The spin of four strongly repelling electrons on an octahedron

The six sites have one orbital each, and the 12 bonds are 1–2–3–4–5, 1–4, 1–5, 1–6, 2–5, 2–6, 3–5, 3–6 and 4–6. The Hamiltonian is H = −t Σ hᵢⱼ + U Σ nᵢ↑nᵢ↓, where hᵢⱼ = Σσ (c†ᵢσ cⱼσ + h.c.) hops along a bond. Here t = 1, so energies are in units of t.

This finite Hubbard model holds four electrons, and E(S) is its lowest energy with total spin S. Which spin does the ground state have at large U, and from which U on can that be proved?

Each U that suffices for the proof is rounded up, as are bounds marked ≤. Ratios come from the printed numbers.

The one-electron levels are −4, 0 (three times) and 2 (twice). The fully polarized state fills the lowest four, for an energy of −4.0000 at any U. Let T be the hopping, P project on states with no doubly occupied site, and Q = 1 − P. At U = ∞ only PTP is left.

S | multiplets in P | in Q | lowest of T | lowest of PTP
0 | 30 | 75 | −8.0000 | −4.27492
1 | 45 | 60 | −8.0000 | −4.30207
2 | 15 | 0 | −4.0000 | −4.00000

The triplet wins at U = ∞, and since that state feels no repulsion, its energy E* ≈ −4.30207 is an upper bound at every U. For another spin, let γ be the height of PTP above E*, and κ the depth of T below E*, so that Q(H − E*)Q ≥ U − κ. With B = QTP, the Schur complement shows that this spin lies above E* once U > κ + ‖B(PTP − E*)⁻¹B†‖, and more crudely once U > κ + ‖B‖²/γ. For S = 0 the crude value is about 3.6979 + 22.29/0.02715. Keeping all of QHQ gives the exact U at which the spin passes E*. Each value is rounded up and verified (0.02 s in all), and covers every larger U. S = 2 has no states in Q, and stays above E*.

S | κ | γ | ‖B‖² | U that suffices: crude | with the resolvent | with all of QHQ
0 | 3.6979 | 0.02715 | 22.29 | 825 | 733 | 727

So the ground state is a triplet for every U ≥ 727. The crude test asks for 1.13 times that, and the resolvent for 1.01 times. The triplet's own energy is lower at finite U, and an upper bound found at one U holds for all smaller U. Using it in place of E* extends the proof a step at a time.

from U | E(1) ≤ | first other spin to reach it | proved down to U
727 | −4.3233 | 0 | 407
407 | −4.3399 | 0 | 302
302 | −4.3530 | 0 | 251
251 | −4.3633 | 0 | 222
222 | −4.3713 | 0 | 203
203 | −4.3777 | 0 | 190
190 | −4.3828 | 0 | 181
181 | −4.3868 | 0 | 175

Together these prove S = 1 for all U ≥ 175, where we stop. Uncertified values of E(S) − E*, for the spins that depend on U, are:

U | S = 0 | S = 1
10 | −1.414 | −1.265
20 | −0.824 | −0.708
50 | −0.347 | −0.300
100 | −0.166 | −0.152
200 | −0.071 | −0.077
500 | −0.012 | −0.031
1000 | 0.007 | −0.015

Other electron numbers N < 6 go the same way. Near ties at U = ∞ are left undecided. Each other spin listed has no states in Q, and so stays above E* at every U.

N | E* | other S | κ | γ
2 | −6.4721 (S = 0) | 1 | −2.4721 | 2.4721
3 | −5.4134 (S = 1/2) | 3/2 | −1.4134 | 1.4134
5 | −3.000 (S = 1/2 or 3/2, within 0.01) | – | – | –